# Completing a square for each off-diagonal term: the π electrons of propiolactone with its C3–H7 bond stretched to 1.50 Å

Propiolactone (C₃H₄O₂, SMILES O=C1CCO1, with its heavy atoms numbered from the left), with its C3–H7 bond stretched from 1.09 to 1.50 Å. Bond lengths in Å: O1–C2 1.19. We keep 4 electrons in 3 localized RHF/6-31G* orbitals, and freeze the other 34. Filled in the mean field: 1 = p(O5), 2 = π(O1–C2). Empty: 3 = π*(O1–C2). Only the repulsion integrals that round to at least 20 millihartree in size are kept, and the mean field of the others is included in h.

H = Σ h_pq E_pq + ½ Σ (pq|rs) (E_pq E_rs − δ_qr E_ps), where E_pq = a†_p↑ a_q↑ + a†_p↓ a_q↓. It is defined by these rounded integrals, in units of 10 millihartree, with h_pq = h_qp and (pq|rs) = (qp|rs) = (rs|pq). Any others are zero.
h11 = −181, h22 = −168, h33 = −129, h12 = −7, h13 = −2, h23 = 1
(11|11) = 71, (11|22) = 26, (11|33) = 36, (22|22) = 62, (22|33) = 51, (33|33) = 55
(13|13) = 5, (23|23) = 14
(11|13) = 11, (11|23) = −6, (22|13) = −6, (22|23) = 10, (33|13) = −5, (33|23) = −2
(12|23) = −3

Proved bounds are rounded outwards, the gaps between them come from the printed numbers, and a number after “at most” is rounded up. Means, estimates and other approximate numbers below are rounded one at a time, so a list of them can miss its exact total in the last digit, and one that shows as zero may just be small. The bounds and gains that are used to compare choices come from unrounded coefficients, so a proof with rounded ones can differ from them. Choices that are combined are tuned again together, so their gains do not simply add.

The aim is to bound the lowest energy E with two up and two down electrons from below, by using the Cauchy–Schwarz inequality to trade every term that moves electrons for terms that only count them.

## A trial state

H is small enough to diagonalize numerically, so we use the ground state and its energy to choose a short trial state, allowing up to nine configurations and 30 determinants in all. For an upper bound, mix these configurations, where |↑↓2⟩ means a†_1↑ a†_2↓ a†_3↑ a†_3↓ acting on the vacuum, and so on:
φ1 = |220⟩
φ2 = |202⟩
φ3 = |022⟩
φ4 = |↑↓2⟩ − |↓↑2⟩
The determinant |220⟩ has the energy −2·181 − 2·168 + 71 + 62 + 4·26 = −461. By the Slater–Condon rules, the lower triangle of ⟨φi|H + 461|φj⟩ is
φ1: 0
φ2: 14, 101
φ3: 5, 0, 160
φ4: 0, −14, −14, 180
Take ψ = 100 φ1 − 14 φ2 − 3 φ3 − φ4. Then ⟨ψ|H + 461|ψ⟩ = −21260 and ⟨ψ|ψ⟩ = 10207, so E ≤ −461 − 21260/10207 ≤ −463.08.

## The terms to pay for

Write a1 = a_1↑ and b1 = a_1↓, x1 = a1†a1 and y1 = b1†b1 for their occupations, x1′ = 1 − x1, and so on. Let D be the part of H that is diagonal in these occupations. The ground state can be taken even or odd under reversing all spins. Then a term and its mirror image have the same mean, so we add their coefficients, and we average over each determinant and its mirror image. Measured from −461, D has the values
|220⟩ 0, |2↑↓⟩ 43, |↑2↓⟩ 53, |↑↓2⟩ 90, |202⟩ 101, |022⟩ 160

The amplitude of a single hop can depend on the other occupations. Wherever the hop can act, we can rewrite it by using x + x′ = 1 and the fixed numbers of electrons: the x′ add up to 1 and the y′ add up to 1. We choose the form whose pieces will be cheapest, which usually means factors that are rarely 1 in ψ:
a2†a1: −14 becomes −14 y1′ − 14 y2′ − 14 y3′
a3†a1: −4 + 22 y1 − 6 x2 − 12 y2 − 10 y3 becomes −32 y1′ + 2 y2′
a3†a2: 2 − 12 x1 − 12 y1 + 20 y2 − 4 y3 becomes 6 y1′ − 26 y2′ − 2 y3′

The rest of H is then Σ t (X + X†), with these terms.

| term | X | t | 2t ⟨X⟩ in ψ |
| --- | --- | --- | --- |
| 1 | a1†b3†b2a2 | −6 | 0.00 |
| 2 | a1†b3†b1a3 | 5 | 0.00 |
| 3 | a2†b3†b2a1 | −6 | 0.00 |
| 4 | a2†b3†b2a3 | 14 | 0.00 |
| 5 | a3†b3†b1a1 | 5 | −0.29 |
| 6 | a3†b3†b2a2 | 14 | −3.84 |
| 7 | y1′a2†a1 | −14 | −0.01 |
| 8 | y2′a2†a1 | −14 | −0.04 |
| 9 | y3′a2†a1 | −14 | 0.00 |
| 10 | y1′a3†a1 | −32 | 0.00 |
| 11 | y2′a3†a1 | 2 | 0.00 |
| 12 | y1′a3†a2 | 6 | 0.00 |
| 13 | y2′a3†a2 | −26 | 0.00 |
| 14 | y3′a3†a2 | −2 | 0.00 |

## Choosing how to factor each term

If X = ±A†B, and α and β are positive with αβ ≥ t², then
α A†A + β B†B + t (X + X†) = (αA ± tB)†(αA ± tB)/α + (β − t²/α) B†B ≥ 0.
So the term can be traded for −α A†A − β B†B, which is diagonal. In a state where these two have the means p and q, the best ratio is α/β = q/p, and the trade costs 2|t| √(pq). We want the factoring with the smallest pq, among those with at most two fermion operators in each factor. To estimate p and q, use ψ, adding 0.001 to the probability of every determinant, without normalizing again, so that none is free.

Term 1, a1†b3†b2a2:
(b3a1)†(b2a2): ⟨x1y3⟩ ≈ 0.0233 and ⟨x2y2⟩ ≈ 0.9846, which costs about 1.82
−(b2†a1)†(b3†a2): ⟨x1y2′⟩ ≈ 0.0212 and ⟨x2y3′⟩ ≈ 0.9817, which costs about 1.73
(a2†a1)†(b3†b2): ⟨x1x2′⟩ ≈ 0.0223 and ⟨y2y3′⟩ ≈ 0.9827, which costs about 1.78
(b2†b3)†(a1†a2): ⟨y2′y3⟩ ≈ 0.022 and ⟨x1′x2⟩ ≈ 0.004, which costs about 0.11
−(a2†b3)†(a1†b2): ⟨x2′y3⟩ ≈ 0.0213 and ⟨x1′y2⟩ ≈ 0.0029, which costs about 0.09
(a2†b2†)†(a1†b3†): ⟨x2′y2′⟩ ≈ 0.020 and ⟨x1′y3′⟩ ≈ 0.001, which costs about 0.05
Take (a2†b2†)†(a1†b3†).

Term 5, a3†b3†b1a1:
(b3a3)†(b1a1): ⟨x3y3⟩ ≈ 0.0243 and ⟨x1y1⟩ ≈ 1.0029, which costs about 1.56
−(b1†a3)†(b3†a1): ⟨x3y1′⟩ ≈ 0.003 and ⟨x1y3′⟩ ≈ 0.982, which costs about 0.54
(a1†a3)†(b3†b1): ⟨x1′x3⟩ ≈ 0.004 and ⟨y1y3′⟩ ≈ 0.983, which costs about 0.63
(b1†b3)†(a3†a1): ⟨y1′y3⟩ ≈ 0.004 and ⟨x1x3′⟩ ≈ 0.983, which costs about 0.63
−(a1†b3)†(a3†b1): ⟨x1′y3⟩ ≈ 0.003 and ⟨x3′y1⟩ ≈ 0.982, which costs about 0.54
(a1†b1†)†(a3†b3†): ⟨x1′y1′⟩ ≈ 0.0019 and ⟨x3′y3′⟩ ≈ 0.9807, which costs about 0.43
Take (a1†b1†)†(a3†b3†).

Term 6, a3†b3†b2a2:
(b3a3)†(b2a2): ⟨x3y3⟩ ≈ 0.0243 and ⟨x2y2⟩ ≈ 0.9846, which costs about 4.33
−(b2†a3)†(b3†a2): ⟨x3y2′⟩ ≈ 0.0213 and ⟨x2y3′⟩ ≈ 0.9817, which costs about 4.05
(a2†a3)†(b3†b2): ⟨x2′x3⟩ ≈ 0.02230 and ⟨y2y3′⟩ ≈ 0.98272, which costs about 4.15
(b2†b3)†(a3†a2): ⟨y2′y3⟩ ≈ 0.02230 and ⟨x2x3′⟩ ≈ 0.98272, which costs about 4.15
−(a2†b3)†(a3†b2): ⟨x2′y3⟩ ≈ 0.0213 and ⟨x3′y2⟩ ≈ 0.9817, which costs about 4.05
(a2†b2†)†(a3†b3†): ⟨x2′y2′⟩ ≈ 0.0202 and ⟨x3′y3′⟩ ≈ 0.9807, which costs about 3.94
Take (a2†b2†)†(a3†b3†).

Term 9, y3′a2†a1:
(b3†a2)†(b3†a1): ⟨x2y3′⟩ ≈ 0.9817 and ⟨x1y3′⟩ ≈ 0.9817, which costs about 27.49
−(a1†b3†)†(a2†b3†): ⟨x1′y3′⟩ ≈ 0.001 and ⟨x2′y3′⟩ ≈ 0.001, which costs about 0.03
(y3′)†(a2†a1): ⟨y3′⟩ ≈ 0.98272 and ⟨x1x2′⟩ ≈ 0.02230, which costs about 4.15
(a1†a2)†(y3′): ⟨x1′x2⟩ ≈ 0.00398 and ⟨y3′⟩ ≈ 0.98272, which costs about 1.75
Take −(a1†b3†)†(a2†b3†).

Term 13, y2′a3†a2:
(b2†a3)†(b2†a2): ⟨x3y2′⟩ ≈ 0.0213 and ⟨x2y2′⟩ ≈ 0.0021, which costs about 0.35
−(a2†b2†)†(a3†b2†): ⟨x2′y2′⟩ ≈ 0.020 and ⟨x3′y2′⟩ ≈ 0.001, which costs about 0.23
(y2′)†(a3†a2): ⟨y2′⟩ ≈ 0.0223 and ⟨x2x3′⟩ ≈ 0.9827, which costs about 7.70
(a2†a3)†(y2′): ⟨x2′x3⟩ ≈ 0.0223 and ⟨y2′⟩ ≈ 0.0223, which costs about 1.16
Take −(a2†b2†)†(a3†b2†).

## Balancing the squares

Factor the other terms by the same rule. The bound will be the lowest value of what is left of D, so no determinant may be lowered too far. Each proof is tuned with a small margin for rounding and a slight preference for small α and β, which can lower its bound a little. With the ratios that suit ψ, |2↑↓⟩ would be left at about −71.9. Shifting the ratios numerically, to make the lowest value as high as possible, gives these.

| term | t | X | α A†A | β B†B | slack in ψ |
| --- | --- | --- | --- | --- | --- |
| 1 | −6 | (a2†b2†)†(a1†b3†) | 1.42 x2′y2′ | 25.5 x1′y3′ | 0.03 |
| 2 | 5 | (a3†b1†)†(a1†b3†) | 5 x3′y1′ | 5 x1′y3′ | 0.00 |
| 3 | −6 | (a1†b2†)†(a2†b3†) | 30.6 x1′y2′ | 1.18 x2′y3′ | 0.00 |
| 4 | 14 | (a3†b2†)†(a2†b3†) | 14 x3′y2′ | 14 x2′y3′ | 0.00 |
| 5 | 5 | (a1†b1†)†(a3†b3†) | 123 x1′y1′ | 0.21 x3′y3′ | 0.02 |
| 6 | 14 | (a2†b2†)†(a3†b3†) | 82.9 x2′y2′ | 2.37 x3′y3′ | 0.07 |
| 7 | −14 | −(a1†b1†)†(a2†b1†) | 7.6 x1′y1′ | 25.8 x2′y1′ | 0.00 |
| 8 | −14 | −(a1†b2†)†(a2†b2†) | 107 x1′y2′ | 1.84 x2′y2′ | 0.01 |
| 9 | −14 | −(a1†b3†)†(a2†b3†) | 39.6 x1′y3′ | 4.95 x2′y3′ | 0.00 |
| 10 | −32 | −(a1†b1†)†(a3†b1†) | 31.42 x1′y1′ | 32.6 x3′y1′ | 0.03 |
| 11 | 2 | −(a1†b2†)†(a3†b2†) | 10 x1′y2′ | 0.4 x3′y2′ | 0.00 |
| 12 | 6 | −(a2†b1†)†(a3†b1†) | 10.8 x2′y1′ | 3.34 x3′y1′ | 0.00 |
| 13 | −26 | −(a2†b2†)†(a3†b2†) | 17.34 x2′y2′ | 39 x3′y2′ | 0.33 |
| 14 | −2 | −(a2†b3†)†(a3†b3†) | 17 x2′y3′ | 0.24 x3′y3′ | 0.24 |

What is left of D is
|220⟩ −2.82, |2↑↓⟩ −2.265, |↑2↓⟩ −2.52, |↑↓2⟩ −2.1, |202⟩ −2.5, |022⟩ −2.02
Its lowest value gives E ≥ −461 − 2.82 = −463.82. That is at most 0.74 below the upper bound. The slacks in the table account for 0.73, and determinants that are left above the lowest for 0.01.

## Looking for better squares

No ratios can do much better with these squares, because they can't rule out a mixture of determinants with about these probabilities, each including its mirror image, in which the terms lower the energy by as much as the squares allow:
|220⟩ 0.944, |2↑↓⟩ 0.024, |↑2↓⟩ 0.0029, |↑↓2⟩ 0.00090, |202⟩ 0.027, |022⟩ 0.0015
These are rounded, and any under 0.000001 are left out, so they may not add up to exactly 1.

A new square can help only if it rules that mixture out.
- Another factoring can help only if its pq is smaller for the mixture.
- Putting 1 = a†a + aa† between A† and B, for any spin orbital, gives factors with one more fermion operator, which lower fewer determinants.
- A square of two products lets its term lower the energy, whatever its sign in ψ. If the term doesn't really lower the energy, add a third product that cancels the other two on ψ. Its cross terms change other terms' coefficients.

For each term, we scan all the other factorings, and all the ways to insert 1 just once in its present factoring, to find which cost least for the mixture. We also scan the terms' factors for a third product that cancels well. The candidates are the most promising few of each kind, judged by their costs and by the terms' signs in ψ.

With the best unrounded ratios, the squares so far give about −463.78. Here are the candidates that the scan picks, with costs from the unrounded probabilities, and each with the rise from that when all the ratios are balanced again (computed, not proved).
1. Factor some of term 2 as (b1†b3)†(a1†a3). Its cost for the mixture goes from 0.01 to 0.03. Rise: 0.00.
2. Square a1†b2† − a2†b3† + 0.07 a2†b2† for term 3. That term's full cost for the mixture is 0.03, and it contributes 0.00 in ψ. Rise: 0.00.
3. Factor some of term 12 as (b1†a3)†(b1†a2). Its cost for the mixture goes from 0.01 to 0.03. Rise: 0.00.
4. Square a2†b1† − a3†b1† + 0.33 a1†b1† for term 12. That term's full cost for the mixture is 0.01, and it contributes 0.00 in ψ. Rise: 0.00.
5. Square a2†b2† + a3†b2† + 0.14 a3†b3† for term 13. That term's full cost for the mixture is 0.92, and it contributes 0.00 in ψ. Rise: 0.56.
We add them in turn, largest rise first, and keep up to four that each gain more than 0.03 plus 6% of the gap to the upper bound, both alone and on top of those already kept. If together they close less than 15% of that gap, we keep none.
Take candidate 5, for a bound of about −463.22.

We scan again, and try five candidates, but none raises the bound by as much as 0.01 (computed, not proved).

## The improved proof

With |A|² = A†A, subtract
14.3|a2†b2† + a3†b2† + 0.14 a3†b3†|², which takes 14.3 x2′y2′ + 14.3 x3′y2′ + 0.28028 x3′y3′ from D
That leaves t = 11.998 for term 6, t = −11.7 for term 13 and t = 0.002 for term 14.

| term | t | X | α A†A | β B†B | slack in ψ |
| --- | --- | --- | --- | --- | --- |
| 1 | −6 | (a2†b2†)†(a1†b3†) | 1.18 x2′y2′ | 30.7 x1′y3′ | 0.02 |
| 2 | 5 | (a3†b1†)†(a1†b3†) | 5 x3′y1′ | 5 x1′y3′ | 0.00 |
| 3 | −6 | (a1†b2†)†(a2†b3†) | 16.5 x1′y2′ | 2.19 x2′y3′ | 0.00 |
| 4 | 14 | (a3†b2†)†(a2†b3†) | 14 x3′y2′ | 14 x2′y3′ | 0.00 |
| 5 | 5 | (a1†b1†)†(a3†b3†) | 131 x1′y1′ | 0.2 x3′y3′ | 0.02 |
| 6 | 11.998 | (a2†b2†)†(a3†b3†) | 82 x2′y2′ | 1.76 x3′y3′ | 0.01 |
| 7 | −14 | −(a1†b1†)†(a2†b1†) | 6.27 x1′y1′ | 31.3 x2′y1′ | 0.00 |
| 8 | −14 | −(a1†b2†)†(a2†b2†) | 120 x1′y2′ | 1.64 x2′y2′ | 0.00 |
| 9 | −14 | −(a1†b3†)†(a2†b3†) | 23 x1′y3′ | 8.53 x2′y3′ | 0.00 |
| 10 | −32 | −(a1†b1†)†(a3†b1†) | 23.99 x1′y1′ | 42.7 x3′y1′ | 0.02 |
| 11 | 2 | −(a1†b2†)†(a3†b2†) | 5.5 x1′y2′ | 0.73 x3′y2′ | 0.00 |
| 12 | 6 | −(a2†b1†)†(a3†b1†) | 10 x2′y1′ | 3.6 x3′y1′ | 0.00 |
| 13 | −11.7 | −(a2†b2†)†(a3†b2†) | 3.77 x2′y2′ | 36.4 x3′y2′ | 0.07 |
| 14 | 0.002 | −(a2†b3†)†(a3†b3†) | 0.04 x2′y3′ | 0.01 x3′y3′ | 0.01 |

What is left of D is
|220⟩ −2.25028, |2↑↓⟩ −2.095, |↑2↓⟩ −2, |↑↓2⟩ −1.65, |202⟩ −1.89, |022⟩ −1.26
Its lowest value gives E ≥ −461 − 2.25028 = −463.25028. That is at most 0.18 below the upper bound. The slacks in the table account for 0.15, the squares of three products for 0.00, and determinants that are left above the lowest for 0.01. Rounding accounts for the remaining 0.02.

## Result

So, rounding outwards, −463.26 ≤ E ≤ −463.08 is proved for this Hamiltonian. The window is 0.18 wide (about 1.8 millihartree), against the 2.08 by which the upper bound lies below the lowest determinant. Diagonalizing in floating point gives E ≈ −463.11, which isn't part of the proof.